Three-spin clusters in a Heisenberg magnet on the infinite Lieb lattice

Site i has spin sᵢ and spin vector Sᵢ (ħ = 1), for which its name also stands. Letters name the sites of a cell, subscripts give the cell's coordinates, and H is the sum of h over all translations. Enclose the ground-state energy per cell, e₀, for
  (a) h = a₀₀·b₀₀ + a₀₀·c₀₀ + 4a₁₀·b₀₀ + 4a₀₁·c₀₀, with all spins 1/2
  (b) h = 2a₀₀·b₀₀ + 2a₀₀·c₀₀ − a₁₀·b₀₀ − a₀₁·c₀₀, with all spins 1/2

Bounds are rounded outwards (lower ones down, upper ones up). Percentages come from the rounded numbers as printed.

(a) Giving each term its own lowest eigenvalue, e₀ ≥ −15/2. On the doublets of three spins ½, the swaps 2Sᵢ·Sⱼ + ½ act as reflections in mirrors 60° apart. So a cluster with couplings u, v, w has the levels −(u + v + w)/4 ± R/2, with R² = u² + v² + w² − uv − uw − vw, and a quartet at (u + v + w)/4. Translates of a term count as the same term. Split h into these parts:
  b₀₀·a₁₀ + a₁₀·c₁₀ has R² = 1 + 1 − 1 = 1, minimum −1
  3c₁₀·a₁₁ + 3b₀₁·a₁₁ has R² = 9 + 9 − 9 = 9, minimum −3
  c₀₀·a₀₁ + a₀₁·b₀₁ has R² = 1, minimum −1
The shared terms add up: 1 + 3 = 4 for a₁₀·b₀₀; 3 + 1 = 4 for a₀₁·c₀₀. So e₀ ≥ −5.

For an upper bound, take the state, repeated in every cell, with
  c₁₀ + b₀₁ (spin 1) and a₁₁ coupled to spin 1/2 up, with scalar product −1 and ⟨c₁₀ᶻ⟩ = ⟨b₀₁ᶻ⟩ = 1/3, ⟨a₁₁ᶻ⟩ = −1/6
In a group of sites at its largest spin p, Sᵢ acts as sᵢ/p times the group's spin, and an inner bond gives sᵢsⱼ. The moments follow from a rule: if spins p and q are coupled to total spin S with Sᶻ = S, the first has the mean z component [S(S+1) + p(p+1) − q(q+1)]/(2S + 2). A bond between separate factors of the state gives ⟨Sᵢᶻ⟩⟨Sⱼᶻ⟩. This gives ⟨h⟩ = (−1/6)·(1/3) + (−1/6)·(1/3) + 4·(−1/2) + 4·(−1/2) = −37/9 ≤ −4.1111.

Hence −5 ≤ e₀ ≤ −4.1111, a gap of 22% of the trial energy's depth below the spectrum's mean (at 0).

(b) Term by term, e₀ ≥ −7/2. Split h into these parts:
  −a₁₀·b₀₀ ≥ −1/4
  −a₀₁·c₀₀ ≥ −1/4
  2a₀₀·b₀₀ + 2a₀₀·c₀₀ has R² = 4 + 4 − 4 = 4, minimum −2
So e₀ ≥ −5/2 = −2.5.

For an upper bound, take the state, repeated under the translations (x, y) with x + y even, with
  a₀₀ and b₀₀ + c₀₀ (spin 1) coupled to spin 1/2 up, with scalar product −1 and ⟨a₀₀ᶻ⟩ = −1/6, ⟨b₀₀ᶻ⟩ = ⟨c₀₀ᶻ⟩ = 1/3
  b₁₀ + c₁₀ (spin 1) and a₁₀ coupled to spin 1/2 down, with scalar product −1 and ⟨a₁₀ᶻ⟩ = 1/6, ⟨b₁₀ᶻ⟩ = ⟨c₁₀ᶻ⟩ = −1/3
Two cells give e₀ ≤ [2·(−1/2) + 2·(−1/2) − (1/3)·(1/6) − (1/3)·(1/6) + 2·(−1/2) + 2·(−1/2) − (−1/3)·(−1/6) − (−1/3)·(−1/6)]/2 = −19/9 ≤ −2.1111.

Hence −2.5 ≤ e₀ ≤ −2.1111, a gap of 18% of the trial energy's depth below the spectrum's mean (at 0).